Two bosons and an impurity in a one-dimensional trap

Two identical bosons A of mass 6 and an atom B of mass 1 move on a continuous line, each in a harmonic trap with ħ = ω = 1. Pairs repel by gδ(x − x′), with g(AA) = 0.5 and g(AB) = 1. E is the third level of even parity of the internal motion, without the centre of mass's ½.

Bounds are rounded outwards (lower ones down, upper ones up). Gaps come from the printed numbers.

In mass-scaled coordinates this is a plane oscillator, where a pair of reduced mass μ makes a δ line of strength γ = g√μ: 0.5√3 = 0.86603 for AA and 1√(6/7) = 0.92582 for AB. Each ordering fills a wedge of angle φ, with cos²φ = 3 × (6/7)/6² = 1/14 (74.50°) for AAB and cos²φ = (6/7) × (6/7)/1² = 36/49 (31.00°) for ABA. Free levels are 1, 3, 3, 5, 5, 5, 7, 7, …, and hard cores on all three pairs give 1 + 360°/74.50° in AAB, so 3 ≤ E ≤ 5.833.

In the free states with (2, 0) and (0, 2) quanta along and across AA, √π V = 0.86603 × [[1, 0], [0, 1/2]] + 2 × 0.92582 × [[171/392, 39/392], [39/392, 339/392]] ≈ [[1.674, 0.184], [0.184, 2.034]], with eigenvalues 1.597 and 2.111, so first order estimates 3 + 2.111/√π = 4.191.

Weinstein weakens each line by letting it act on only n Hermite modes. With G their free resolvent, each negative eigenvalue of 1/γ + G(ε) is a level lifted above ε. Take ε = 3.51 and the mode exp(−x²/2), which leaves 3.01 for the motion across. On one line G = Γ(−1.255)/2Γ(−0.755) = −0.3924. Between lines √π G = Σⱼ C(2j, j) 4⁻ʲ cos²ʲφ/(2j + 1 − ε):
AA and AB: −1/2.51 − (1/28)/0.51 + (3/1568)/1.49 + 0.000114/3.49 + 7.12×10⁻⁶/5.49 + …, so the whole series gives G = −0.2635
AB and the other AB: −1/2.51 − (18/49)/0.51 + (486/2401)/1.49 + 0.124/3.49 + 0.0797/5.49 + …, so G = −0.5172.
On AA and the normalized sum of the AB modes (whose coupling to AA gains √2), 1/γ + G = [[1.1547 − 0.3924, −0.3726], [−0.3726, 1.0801 − 0.3924 − 0.5172]], with eigenvalues −0.0094 and 0.942. Of three free levels under 3.51, two can stay, so E ≥ 3.51. At 3.56, [[0.822, −0.361], [−0.361, 0.274]] lifts zero of three, too few.

Rayleigh–Ritz with polynomials in each wedge's polar coordinates gives upper bounds. Gaps are relative to the shift from 3, about 0.888.
n | trial functions | lower | upper | gap | time
1 | 6 | 3.51 | 5.73 | 250% | 80 ms
2 | 15 | 3.83 | 3.95 | 14% | 90 ms
4 | 45 | 3.8823 | 3.8879 | 0.63% | 0.11 s
8 | 91 | 3.8865 | 3.8879 | 0.16% | 0.16 s
16 | 191 | 3.88745 | 3.88782 | 0.042% | 0.34 s
32 | 305 | 3.88769 | 3.88782 | 0.015% | 0.98 s
So 3.88769 ≤ E ≤ 3.88782. Eight modes give 3.661 without AA (whose trial ⟨V⟩ is 0.206) and 3.355 without AB (whose trial ⟨V⟩ is 0.429).

The same methods enclose the other low levels of this symmetry.
level | free | bounds (lower at n = 8) | all cores hard
lowest | 1 | [2.01212, 2.01293] | 1 + 180°/74.50° ≈ 3.416 in AAB
second | 3 | [3.76814, 3.76859] | 3 + 180°/74.50° ≈ 5.416 in AAB
fourth | 5 | [5.350109, 5.350145] | 1 + 180°/31.00° ≈ 6.806 in ABA
fifth | 5 | [5.68253, 5.68353] | 5 + 180°/74.50° ≈ 7.416 in AAB
sixth | 5 | [5.8132, 5.8149] | 3 + 360°/74.50° ≈ 7.832 in AAB

Scaling all couplings:
g(AA), g(AB) | lower at n = 16 | upper
0.05, 0.1 | 3.1157606 | 3.1157620
0.25, 0.5 | 3.514001 | 3.514100
1, 2 | 4.37876 | 4.37912
5, 10 | 5.4870557 | 5.4870562